Choosing moments to bound the energy of a C₉H₉ cation with one square in the Hubbard model

The neutral parent is C₉H₉, with the SMILES [CH2]C(=CC=C)C1=CC=C1. Its nine carbons, numbered in that order, have one π orbital each, and the nine bonds are 1–2–3–4–5, 6–7–8–9, 2–6 and 6–9. The Hamiltonian is H = −t Σ hᵢⱼ + U Σ nᵢ↑nᵢ↓, where hᵢⱼ = Σσ (c†ᵢσ cⱼσ + h.c.) hops along a bond. Here t = 1 and U = 1, so energies are in units of t.

E₀ is the lowest energy of this finite lattice model with eight π electrons. Which of 10 families of constraints raise a lower bound on it most cheaply?

Bounds are rounded outwards (lower ones down, upper ones up), and in the table of candidates, shares between 1.5% and 2% are rounded down. Unless stated otherwise, gaps and percentages come from the printed numbers.

The Hückel levels are ±2.262, ±1.657, ±1.067 and 0 (three times), so eight free electrons leave an open shell, with two in the three orbitals at 0, at a total of −9.97. With the interaction, the best determinant found, which breaks spin symmetry with |n↑ − n↓| up to 0.58, gives E₀ ≤ −8.402, and a Lanczos vector of spin 0 over 15,876 determinants gives E₀ ≤ −8.533. Their difference, 0.131, serves as the correlation energy.

A ground state makes the matrix ⟨A†B⟩ positive semidefinite for A, B in any list of operators, and has ⟨A†(Σnᵢ − 8)⟩ = 0, so the least ⟨H⟩ under these conditions is a lower bound. The first list has 1, cᵢσ, nᵢ, nᵢ↑nᵢ↓, cᵢ↑cᵢ↓, the spins Sᵢ and their adjoints. Averaging over spin rotations and the symmetry (7↔9) leaves 218 unknown moments, and the bound is −9.973, which up to rounding is no better than dropping the interaction. No state has the optimal moments found. They make atom 4 empty, single and double with probabilities p₀ = 0.0002, p₁ = 0.9998 and p₂ = 0.0000, for which Cauchy–Schwarz limits √(⟨h₃₄⟩² + ⟨h₄₅⟩²) to √(8p₁)(√p₀ + √p₂) = 0.04, yet they have √(1.205² + 1.542²) = 1.96.

At atom 2 the equations of motion are
  [c₂↑, H] = −c₁↑ − c₃↑ − c₆↑ + n₂↓c₂↑,
  [n₂↓c₂↑, H] = n₂↓c₂↑ − (n₂↓c₁↑ − S⁻₂c₁↓ + c†₁↓c₂↑c₂↓) − (n₂↓c₃↑ − S⁻₂c₃↓ + c†₃↓c₂↑c₂↓) − (n₂↓c₆↑ − S⁻₂c₆↓ + c†₆↓c₂↑c₂↓).
They suggest some of these 10 candidates, each taken together with adjoints, spin-rotated images and i ↔ j:
- Hubbard operators: nᵢ↓cᵢ↑ on the 9 atoms
- bond hops: c†ᵢσ cⱼσ′ on the 9 bonds
- bond pairs: cᵢσ cⱼσ′ on the 9 bonds
- spin-dressed electrons: Sᶻᵢcⱼ↑ + S⁻ᵢcⱼ↓ on the 9 bonds
- charge-dressed electrons: nᵢcⱼ↑ on the 9 bonds
- spin-dressed Hubbard operators: Sᶻᵢ(nⱼ↓ − ½)cⱼ↑ + S⁻ᵢ(nⱼ↑ − ½)cⱼ↓ on the 9 bonds
- distant hops: c†ᵢσ cₖσ′ on the 9 pairs i, k two bonds apart
- distant pairs: cᵢσ cₖσ′ on the 9 pairs i, k two bonds apart
- two-site density matrices: ρ ⪰ 0 on the 9 bonds
- stationarity conditions: ⟨[H, A†B]⟩ = 0, true of any eigenstate, for A and B of the form cᵢ↑ or nᵢ↓cᵢ↑

Each round tries every candidate left. The table gives the share of the remaining gap that it closes, and in brackets the moments that it adds. Of those that close at least 2% and a third of the round's largest share, the best per added moment is kept. A row ends when its family is kept. We stop after six rounds. Figures for sets whose bounds aren't printed use unrounded values.

candidate | round 1 | round 2 | round 3 | round 4 | round 5 | round 6
Hubbard operators | 69% (86) | 58% (65)
bond hops | 50% (232) | 35% (218) | 6% (218) | 4% (193) | 1% (193) | 3% (168)
bond pairs | 22% (106) | 13% (92) | 0% (92) | 1.9% (83) | 1% (83) | 2% (74)
spin-dressed electrons | 0% (196) | 33% (175) | 60% (263)
charge-dressed electrons | 31% (196) | 16% (175) | 11% (263) | 8% (389) | 6% (525)
spin-dressed Hubbard operators | 0% (228) | 12% (207) | 9% (263) | 15% (351)
distant hops | 0% (249) | 5% (249) | 3% (234) | 3% (204) | 2% (204) | 1.6% (183)
distant pairs | 0% (117) | 3% (117) | 2% (102) | 2% (102) | 1% (102) | 2% (102)
two-site density matrices | 27% (21)
stationarity conditions | 0% (113) | 1.5% (106) | 8% (80) | 1.6% (80) | 1.5% (80) | 2% (80)

round | added | moments | largest block | seconds for the kept set | E₀ ≥ | gap/correlation energy
1 | two-site density matrices | 239 | 16 | 0.2 | −9.586 | 804%
2 | Hubbard operators | 304 | 16 | 0.2 | −8.978 | 340%
3 | spin-dressed electrons | 567 | 30 | 0.6 | −8.711 | 136%
4 | spin-dressed Hubbard operators | 918 | 44 | 1.4 | −8.684 | 115%
5 | charge-dressed electrons | 1443 | 58 | 4.5 | −8.675 | 108%
6 | bond pairs | 1517 | 58 | 4.5 | −8.672 | 106%

The spin-dressed electrons work together with the two-site density matrices: they raise the bound by under 0.001 in round 1, but by 0.347 in round 2. Once the Hubbard operators are in, the gain from bond hops falls from 0.368 to 0.026. Leaving one family out of the final set multiplies its gap by 1.03 (two-site density matrices), 1.53 (Hubbard operators), 2.7 (spin-dressed electrons), 1.14 (spin-dressed Hubbard operators), 1.08 (charge-dressed electrons) and 1.02 (bond pairs).

Here are some uncertified moments of the optima found, beside the symmetry-averaged trial state's. Some spin correlations are left out.

moment | round 1 | round 2 | round 6 | trial state
⟨n₁⟩ | 0.975 | 0.875 | 0.901 | 0.906
⟨n₂⟩ | 0.997 | 0.952 | 0.955 | 0.966
⟨n₃⟩ | 0.905 | 0.867 | 0.869 | 0.675
⟨n₄⟩ | 1.018 | 0.952 | 0.960 | 0.942
⟨n₅⟩ | 0.946 | 0.881 | 0.871 | 0.705
⟨n₁↑n₁↓⟩ | 0.047 | 0.062 | 0.093 | 0.112
⟨n₂↑n₂↓⟩ | 0.058 | 0.195 | 0.199 | 0.207
⟨n₃↑n₃↓⟩ | 0.023 | 0.078 | 0.120 | 0.090
⟨n₄↑n₄↓⟩ | 0.100 | 0.188 | 0.193 | 0.189
⟨n₅↑n₅↓⟩ | 0.064 | 0.084 | 0.117 | 0.084
⟨h₁₂⟩ | 1.230 | 1.331 | 1.270 | 1.264
⟨h₂₃⟩ | 1.076 | 0.999 | 1.029 | 1.050
⟨h₂₆⟩ | 1.003 | 0.939 | 0.965 | 0.941
⟨h₃₄⟩ | 1.250 | 1.194 | 1.185 | 1.163
⟨h₄₅⟩ | 1.477 | 1.509 | 1.500 | 1.535
⟨S₁·S₂⟩ | – | – | −0.204 | −0.196
⟨S₂·S₃⟩ | – | – | −0.131 | −0.119
⟨S₂·S₆⟩ | – | – | −0.114 | −0.104
⟨S₃·S₄⟩ | – | – | −0.176 | −0.145

The mean occupations per one-electron orbital, each rounded on its own, are:

level | round 1 | round 2 | round 6 | trial state
−2.262 | 1.998 | 1.993 | 1.981 | 1.987
−1.657 | 1.999 | 1.986 | 1.978 | 1.981
−1.067 | 1.998 | 1.965 | 1.963 | 1.964
0.000 | 0.666 | 0.678 | 0.684 | 0.675
1.067 | 0.001 | 0.017 | 0.019 | 0.018
1.657 | 0.004 | 0.004 | 0.006 | 0.013
2.262 | 0.001 | 0.0003 | 0.003 | 0.011

With the multipliers checked in interval arithmetic, the families kept give −8.672 ≤ E₀ ≤ −8.533. For other values of U, here is the bracket with the first list and Hubbard operators, and the share of it that one more family closes.

U | 2 | 4 | 8 | 16
E₀ ≤ | −7.411 | −5.877 | −4.354 | −3.296
E₀ ≥ | −8.190 | −7.092 | −5.955 | −5.095
bond hops | 4% | 4% | 2% | 1%
bond pairs | 0% | 0% | 0% | 0%
spin-dressed electrons | 56% | 52% | 53% | 55%
charge-dressed electrons | 10% | 15% | 24% | 38%
spin-dressed Hubbard operators | 3% | 6% | 16% | 30%
distant hops | 0.4% | 0% | 0% | 0%
distant pairs | 0% | 0% | 0% | 0%
two-site density matrices | 1% | 8% | 30% | 56%
stationarity conditions | 0.2% | 0.4% | 0.5% | 0.4%